Order of two Bloch levels at M in a hexagonal lattice with space group P3̄

A particle in the infinite continuum has H = −∇² + V, with

V = 0.2 C₁ − 0.1 C₂ − 0.05 C₃
C₁ = cos z
C₂ = cos(x − z) + cos(y + z) + cos(x − y + z)
C₃ = cos(2x − y − z) + cos(x − 2y + z) + cos(x + y + z)

The coordinates are the phases bᵢ·r of the cell's reciprocal basis, so ∇² = ∂x² + ∂x∂y + ∂y² + 0.25∂z², with energies in units of ħ²b₁²/2m. Reciprocal vectors G = (h, j, l) have integer entries, and |G|² = h² + hj + j² + 0.25l².

At Bloch vector k = (1/2, 0, 0), sector A is even under (x, y, z) → (−x, −y, −z). Sector B is odd under (−x, −y, −z). Bound their lowest levels, E_A and E_B, and Δ = E_B − E_A.

Bounds are rounded outwards (lower ones down, upper ones up), and each term in a sum's upper bound is rounded up. Percentages, and bounds on Δ for this V, come from the printed numbers.

Term by term V ≥ −(0.2×1 + 0.1×3 + 0.05×3) = −0.65, and subdividing the cell proves V ≥ v = −0.362.

Sector A has symmetrized waves of kinetic energy 0.25, 0.5, 0.5, …, of which 13 are needed.

function | kinetic energy t | mean square
f₁ = cos(x/2) | 0.25 | 1/2
f₂ = cos(x/2 + z) | 0.5 | 1/2
f₃ = cos(x/2 − z) | 0.5 | 1/2
f₄ = cos(x/2 − y + z) | 1 | 1/2
f₅ = cos(x/2 − y − z) | 1 | 1/2
f₆ = cos(3x/2 − y + z) | 2 | 1/2
f₇ = cos(3x/2 − y − z) | 2 | 1/2
f₈ = cos(x/2 + y + z) | 2 | 1/2
f₉ = cos(3x/2 − z) | 2.5 | 1/2
f₁₀ = cos(3x/2 − 2y + z) | 3.5 | 1/2
f₁₁ = cos(x/2 − 2y + z) | 3.5 | 1/2
f₁₂ = cos(5x/2 − y − z) | 5 | 1/2
f₁₃ = cos(3x/2 + y + z) | 5 | 1/2

C₁f₁ = (1/2) f₂ + (1/2) f₃
C₂f₁ = (1/2) f₃ + (1/2) f₄ + (1/2) f₅ + (1/2) f₆ + (1/2) f₈ + (1/2) f₉
C₃f₁ = (1/2) f₇ + (1/2) f₈ + (1/2) f₁₀ + (1/2) f₁₁ + (1/2) f₁₂ + (1/2) f₁₃
Vf₁ = 0.1 f₂ + 0.05 f₃ − 0.05 f₄ − 0.05 f₅ − 0.05 f₆ − 0.025 f₇ − 0.075 f₈ − 0.05 f₉ − 0.025 f₁₀ − 0.025 f₁₁ − 0.025 f₁₂ − 0.025 f₁₃

So f₁ has energy θ = 0.25, and squared couplings (after normalization) w₂ = 0.1² = 0.01, w₃ = 0.05² = 0.0025, w₄ = 0.05² = 0.0025, w₅ = 0.05² = 0.0025, w₆ = 0.05² = 0.0025, w₇ = 0.025² = 0.000625, w₈ = 0.075² = 0.005625, w₉ = 0.05² = 0.0025, w₁₀ = 0.025² = 0.000625, w₁₁ = 0.025² = 0.000625, w₁₂ = 0.025² = 0.000625 and w₁₃ = 0.025² = 0.000625. W = V − v is nonnegative with mean 0.362 in f₁, so Cauchy–Schwarz gives W ≥ |Wf₁⟩⟨Wf₁|/⟨f₁, Wf₁⟩ (Aronszajn). This rank-one term lifts the lowest level of −∇² + v from −0.112 to at least E, for any E between that and the next level, 0.138, at which Σ w/(t + v − E) ≤ 0.362²/(E + 0.112) − 0.362. At E = 0.09 the left side is 0.0125/0.048 + 0.005/0.548 + 0.00875/1.548 + 0.0025/2.048 + 0.00125/3.048 + 0.00125/4.548 ≤ 0.261 + 0.010 + 0.006 + 0.002 + 0.001 + 0.001 = 0.281 and the right is at least 0.286, so E_A ≥ 0.09. V averages 0 in f₂, so f₁ + u f₂ has energy (0.25 + 0.2 u + 0.5 u²)/(1 + u²), and u = −0.35 gives E_A ≤ 0.22.

Sector B starts at t = 0.25, 0.5, 0.5, …, of which 13 are needed.

function | t | mean square
g₁ = sin(x/2) | 0.25 | 1/2
g₂ = sin(x/2 + z) | 0.5 | 1/2
g₃ = sin(x/2 − z) | 0.5 | 1/2
g₄ = sin(x/2 − y + z) | 1 | 1/2
g₅ = sin(x/2 − y − z) | 1 | 1/2
g₆ = sin(3x/2 − y + z) | 2 | 1/2
g₇ = sin(3x/2 − y − z) | 2 | 1/2
g₈ = sin(x/2 + y + z) | 2 | 1/2
g₉ = sin(3x/2 − z) | 2.5 | 1/2
g₁₀ = sin(3x/2 − 2y + z) | 3.5 | 1/2
g₁₁ = sin(x/2 − 2y + z) | 3.5 | 1/2
g₁₂ = sin(5x/2 − y − z) | 5 | 1/2
g₁₃ = sin(3x/2 + y + z) | 5 | 1/2

C₁g₁ = (1/2) g₂ + (1/2) g₃
C₂g₁ = −(1/2) g₃ − (1/2) g₄ + (1/2) g₅ + (1/2) g₆ + (1/2) g₈ + (1/2) g₉
C₃g₁ = −(1/2) g₇ − (1/2) g₈ + (1/2) g₁₀ − (1/2) g₁₁ + (1/2) g₁₂ + (1/2) g₁₃
Vg₁ = 0.1 g₂ + 0.15 g₃ + 0.05 g₄ − 0.05 g₅ − 0.05 g₆ + 0.025 g₇ − 0.025 g₈ − 0.05 g₉ − 0.025 g₁₀ + 0.025 g₁₁ − 0.025 g₁₂ − 0.025 g₁₃

Here θ = 0.25, and w₂ = 0.1² = 0.01, w₃ = 0.15² = 0.0225, w₄ = 0.05² = 0.0025, w₅ = 0.05² = 0.0025, w₆ = 0.05² = 0.0025, w₇ = 0.025² = 0.000625, w₈ = 0.025² = 0.000625, w₉ = 0.05² = 0.0025, w₁₀ = 0.025² = 0.000625, w₁₁ = 0.025² = 0.000625, w₁₂ = 0.025² = 0.000625 and w₁₃ = 0.025² = 0.000625. Now W has mean 0.362, and E = 0.05 lies between −0.112 and 0.138. The sum is 0.0325/0.088 + 0.005/0.588 + 0.00375/1.588 + 0.0025/2.088 + 0.00125/3.088 + 0.00125/4.588 ≤ 0.370 + 0.009 + 0.003 + 0.002 + 0.001 + 0.001 = 0.386, against 0.362²/0.162 − 0.362 ≥ 0.446, so E_B ≥ 0.05. V averages 0 in g₃, so g₁ + u g₃ has energy (0.25 + 0.3 u + 0.5 u²)/(1 + u²), and u = −0.47 gives E_B ≤ 0.18.

So far −0.17 ≤ Δ ≤ 0.09, which leaves the order open. Now let P project on a sector's n functions of least kinetic energy, listed above or not. Ritz's upper bound ignores the rest. Schur's lower bound keeps the couplings to them, but lowers V to −0.362 among them. Aronszajn's lowers W = V + 0.362 ≥ 0 to WP(PWP)⁻¹PW, and also bounds the second level, which Temple's inequality needs.

sector | n | Ritz (upper) | Schur | Aronszajn | Temple | (upper − best lower)/splitting | time
A | 1 | 0.25 | 0.06 | 0.09 | no bound | 343% | 18 ms
A | 3 | 0.208 | 0.182 | 0.185 | 0.077 | 49% | 7 ms
A | 8 | 0.1969 | 0.1892 | 0.1895 | 0.1470 | 16% | 5 ms
A | 21 | 0.1915 | 0.1904 | 0.1904 | 0.1794 | 2.4% | 25 ms
A | 47 | 0.19080 | 0.19053 | 0.19053 | 0.18639 | 0.58% | 32 ms
A | 107 | 0.19054687 | 0.19054629 | 0.19054629 | 0.19052729 | 0.0012% | 41 ms
B | 1 | 0.25 | 0.00 | 0.05 | no bound | 429% | 4 ms
B | 3 | 0.156 | 0.138 | 0.140 | 0.085 | 34% | 4 ms
B | 8 | 0.1483 | 0.1431 | 0.1433 | 0.1198 | 11% | 5 ms
B | 21 | 0.14477 | 0.14380 | 0.14382 | 0.13547 | 2.0% | 7 ms
B | 47 | 0.14414 | 0.14388 | 0.14388 | 0.14068 | 0.56% | 15 ms
B | 107 | 0.14389465 | 0.14389415 | 0.14389416 | 0.14388166 | 0.0011% | 38 ms

Hence −0.04665271 ≤ Δ ≤ −0.04665164, and B is lower. Among all the levels at this k (uncertified), E_A is band 2 and E_B is band 1.

First-order perturbation theory gives Δ = 0, missing the splitting. Second order gives 0.25 − 0.0125/0.25 − 0.005/0.75 − 0.00875/1.75 − 0.0025/2.25 − 0.00125/3.25 − 0.00125/4.75 ≈ 0.1866 for A, which is provably too low, by about 8.5% of |Δ|. For B it gives 0.25 − 0.0325/0.25 − 0.005/0.75 − 0.00375/1.75 − 0.0025/2.25 − 0.00125/3.25 − 0.00125/4.75 ≈ 0.1094, which is provably too low, by about 74% of |Δ|.

With λV in place of V, the two unrounded second-order sums predict Δ ≈ −0.07714 λ².

λ | predicted | certified Δ
−1 | −0.0771 | [−0.0467, −0.0466]
0.25 | −0.00482 | [−0.00461, −0.00460]
0.5 | −0.0193 | [−0.0164, −0.0163]
1 | −0.0771 | [−0.0467, −0.0466]
2 | −0.309 | [−0.0936, −0.0935]
4 | −1.23 | [−0.128, −0.127]